Weighted clusters for the spin-1/2 Heisenberg model on the J₁–J₂–J₃ honeycomb lattice, J = (−1, 0.5, −0.8)

Spins 1/2 sit on the infinite J₁–J₂–J₃ honeycomb lattice. Its 2D cell has two sites (A1, A2), and A2(−1,0) is A2 shifted by (−1,0) cells. Each cell's twelve bonds form three symmetry classes:
class 1, J₁ = −1: A1–A2, A1–A2(−1,0), A1–A2(0,−1) (first neighbours, making a connected net)
class 2, J₂ = 0.5: A1–A1(1,0), A1–A1(0,1), A1–A1(1,−1), A2–A2(1,0), A2–A2(0,1), A2–A2(1,−1) (second neighbours, making separate nets)
class 3, J₃ = −0.8: A1–A2(1,−1), A1–A2(−1,1), A1–A2(−1,−1) (third neighbours, making separate nets)
H = Σ J Sᵢ·Sⱼ counts each bond once, with ħ = 1. Bound the ground-state energy per site, e.

Bounds are rounded outwards (lower ones down, upper ones up). Unless stated otherwise, gaps and percentages come from the printed numbers.

Let c₁, c₂, c₃ be the means of ⟨S·S⟩ over each class. Then e = −1.5 c₁ + 1.5 c₂ − 1.2 c₃. Adding angular momenta shows −c₁ ≥ −1/4 on a bond, −c₃ ≥ −1/4 on a bond and 3c₂ ≥ −3/4 on a triangle (A1, A1(1,0), A1(1,−1)). Multiplying by 1.5, 1.2 and 0.5 and summing gives e ≥ −1.0500.

Any state bounds e from above. These repeat a unit along the given cell vectors, perhaps with commuting or disjoint gates on top, so that interval arithmetic can evaluate them on the infinite lattice.
optimized unit | repeated by | e ≤
two unentangled spins | (1,0) (0,1) | −0.3 + 10⁻⁶
two spins with 12 commuting gates exp(−iθSᶻSᶻ), one a bond, in local axes | (1,0) (0,1) | −0.3 + 10⁻⁶
one 16-site cluster | (3,−2) (1,2) | −0.3629
one 16-site cluster joined by four 4-site gates | (3,−2) (1,2) | −0.3720

For Anderson's cluster bound, spread one cell's total couplings, −3 for c₁, 3 for c₂ and −2.4 for c₃, over the matching terms in a cluster, to make an operator W. Averaged over its symmetry copies, ⟨W⟩ = 2e in the ground state, so e ≥ λ/2 for its lowest eigenvalue λ. The weights can be tuned, and other terms added with weights that cancel over equivalent places, since neither changes that average. These are six of 50 clusters tried with tuned weights, each the best trade-off of bound and simplicity in its size range, except IV, picked as a weaker contrast:
I, A1 with four of its twelve neighbours: A1, A2(−1,0), A2(0,−1), A1(−1,0), A1(0,−1)
II, A1 with seven of its twelve neighbours: A1, A2(−1,−1), A2(−1,0), A2(0,−1), A1(−1,0), A1(0,−1), A1(1,−1), A1(−1,1)
III, a tetrahedron with seven of its 20 neighbours: A1, A2, A1(1,0), A1(1,−1), A1(0,1), A2(0,1), A2(−1,1), A2(1,0), A2(−1,0), A1(1,1), A1(−1,1)
IV, a 6-site simplex with six of its 18 neighbours: A1, A2, A1(1,0), A2(0,−1), A1(1,−1), A2(1,−1), A1(0,1), A1(0,−1), A2(1,0), A2(−1,0), A1(2,−1), A2(1,−2)
V, A1 with its twelve neighbours: A1, A2, A2(−1,0), A2(0,−1), A2(1,−1), A2(−1,1), A2(−1,−1), A1(1,0), A1(−1,0), A1(0,1), A1(0,−1), A1(1,−1), A1(−1,1)
VI, a square with twelve of its 24 neighbours: A1, A1(1,0), A2(0,1), A2(−1,1), A2, A1(0,1), A1(1,−1), A2(−1,2), A2(1,0), A2(−1,0), A1(1,1), A1(−1,1), A2(0,−1), A1(0,2), A2(1,−1), A1(−1,2)

The table has certified lower bounds on e, with the number of free weights in brackets. The gap is from a row's best bound to the best trial state's energy, relative to that energy's magnitude, 0.3720.
cluster | sites | bonds by class | equal weights | tuned weights | added pair terms | added four-site terms | gap | seconds
I | 5 | 4+4+2 | −0.5874 | −0.5156 (3) | none free | −0.5122 (4) | 38% | <0.1
II | 8 | 8+10+3 | −0.5944 | −0.4798 (9) | −0.4796 (10) | −0.4754 (56) | 28% | 0.2
III | 11 | 11+16+7 | −0.4933 | −0.4445 (16) | −0.4417 (24) | not run | 19% | 0.7
IV | 12 | 12+18+9 | −0.5684 | −0.4691 (3) | none free | −0.4536 (13) | 22% | 0.8
V | 13 | 15+21+9 | −0.4670 | −0.4276 (7) | −0.4259 (10) | −0.4182 (157) | 12% | 44
VI | 16 | 19+28+12 | −0.4950 | −0.4198 (15) | −0.4176 (26) | not run | 12% | 29
On VI, tuned weights close 61% of the gap from −0.4950 and added pair terms 1.8%. The 11 sites of III beat the 12 of IV by 0.0119.

Number the sites of VI from 1 to 16. Each row's terms share its weight evenly.
for | terms | equal weight | mean in a ground state of that W | tuned weight
c₁ | 1–5, 2–5, 3–6, 4–6 | −12/19 | −0.169 | −1.059
c₁ | 1–10, 2–9, 3–11, 4–12 | −12/19 | −0.116 | −0.6
c₁ | 1–13, 2–15, 3–14, 4–16 | −12/19 | 0.135 | −0.364
c₁ | 5–6 | −3/19 | 0.190 | −0.321
c₁ | 7–13, 7–15, 8–14, 8–16 | −12/19 | −0.099 | −0.383
c₁ | 9–11, 10–12 | −6/19 | 0.165 | −0.273
c₂ | 1–2, 3–4 | 3/14 | 0.206 | 0.217
c₂ | 1–6, 2–6, 3–5, 4–5 | 3/7 | −0.349 | 0.712
c₂ | 1–7, 2–7, 3–8, 4–8 | 3/7 | −0.392 | 0.293
c₂ | 1–12, 2–11, 3–9, 4–10 | 3/7 | −0.307 | 0.441
c₂ | 5–9, 5–10, 6–11, 6–12 | 3/7 | 0.199 | 0.662
c₂ | 5–13, 5–15, 6–14, 6–16 | 3/7 | −0.275 | 0.472
c₂ | 9–15, 10–13, 11–14, 12–16 | 3/7 | −0.527 | 0.11
c₂ | 13–15, 14–16 | 3/14 | 0.128 | 0.093
c₃ | 1–4, 2–3 | −0.4 | 0.174 | −0.465
c₃ | 1–15, 2–13, 3–16, 4–14 | −0.8 | 0.179 | −0.618
c₃ | 5–7, 6–8 | −0.4 | 0.173 | −0.321
c₃ | 5–11, 5–12, 6–9, 6–10 | −0.8 | 0.184 | −0.996
Equal weights let c₂ be −0.527 on 9–15 but 0.206 on the equivalent 1–2. Tuning gives these two terms the weights 0.028 and 0.11, and both means become −0.166 in a mixture of the tuned W's lowest states. For total Sᶻ = 0, 1, 2, 3, 4, W's lowest levels are −0.8398, −0.8395, −0.8395, −0.8382, −0.8247, and no other sector goes below the least of them. With these rounded weights, interval Cholesky factorization proves W ≥ −0.8399, so e ≥ −0.4200. The table's −0.4198 comes from a separate certificate, with the weights tuned to seven decimals.

That optimum still tells apart operators that the lattice makes equivalent. Added terms equalize the sets (a), (b) and (c) in turn, each the best of up to four tried, using nine of the eleven further free weights.
set | added terms | mean just before its turn | weight
(a) | S·S on 1–3, 2–4 | −0.100 | −0.0075
(a) | S·S on 1–9, 2–10, 3–12, 4–11 | −0.147 | −0.0518
(a) | S·S on 5–14, 5–16, 6–13, 6–15 | −0.101 | 0.1336
(a) | S·S on 7–9, 7–10, 8–11, 8–12 | −0.132 | −0.0291
(a) | S·S on 9–14, 10–16, 11–15, 12–13 | −0.129 | −0.0452
(b) | S·S on 1–11, 2–12, 3–10, 4–9 | −0.046 | 0.0034
(b) | S·S on 1–16, 2–14, 3–15, 4–13 | −0.019 | 0.0623
(b) | S·S on 5–8, 6–7 | −0.052 | −0.0153
(b) | S·S on 9–13, 10–15, 11–16, 12–14 | −0.048 | −0.0504
(c) | S·S on 1–14, 2–16, 3–13, 4–15 | 0.166 | −0.005
(c) | S·S on 7–11, 7–12, 8–9, 8–10 | 0.171 | 0.05
(c) | S·S on 9–10, 11–12 | 0.150 | −0.045
The 18 earlier weights are now −1.0501, −0.6236, −0.3319, −0.3261, −0.3359, −0.3324, 0.1676, 0.7148, 0.2282, 0.431, 0.7258, 0.5147, 0.1258, 0.0921, −0.385, −0.4259, −0.3802, −1.2089. With this rounding, W ≥ −0.8352, so e ≥ −0.4176, a gain of 0.0024. With unrounded weights, the three steps bring 65%, 23% and 12% of the gain.

So −0.4176 ≤ e ≤ −0.3720, which is 0.0720 to 0.1176 below the unentangled state's −0.3. Diagonalizing 20 sites with periods (4,−2) (1,2) gives an uncertified −0.3934.
uncertified mean | optimum of cluster VI | best trial state | difference × coefficient in e
c₁ | −0.0233 | −0.0275 | 0.0063
c₂ | −0.1601 | −0.1121 | 0.0720
c₃ | 0.1770 | 0.2043 | −0.0328
The last column adds up to 0.0455, which differs from cluster VI's gap of 0.0456 owing to rounding.

Retuning cluster V, without added terms, at other values of J₃ gives these bounds, beside its uncertified means:
J₃ | e ≥ | c₁ | c₂ | c₃
−1.4 | −0.6092 | −0.06 | −0.16 | 0.22
−1.2 | −0.5446 | −0.06 | −0.17 | 0.21
−1 | −0.4834 | −0.05 | −0.17 | 0.20
−0.6 | −0.3827 | 0.001 | −0.18 | 0.12
−0.4 | −0.3612 | 0.04 | −0.19 | 0.02
0 | −0.4024 | 0.09 | −0.18 | −0.19
Used as a trial state at another J₃, the original ground state has energy e + (1.5 c₃)(J₃ + 0.8), which can't be below that row's bound. Since e ≤ −0.3720, J₃ = −0.4 gives c₃ ≥ (−0.3612 + 0.3720)/0.6 ≥ 0.018.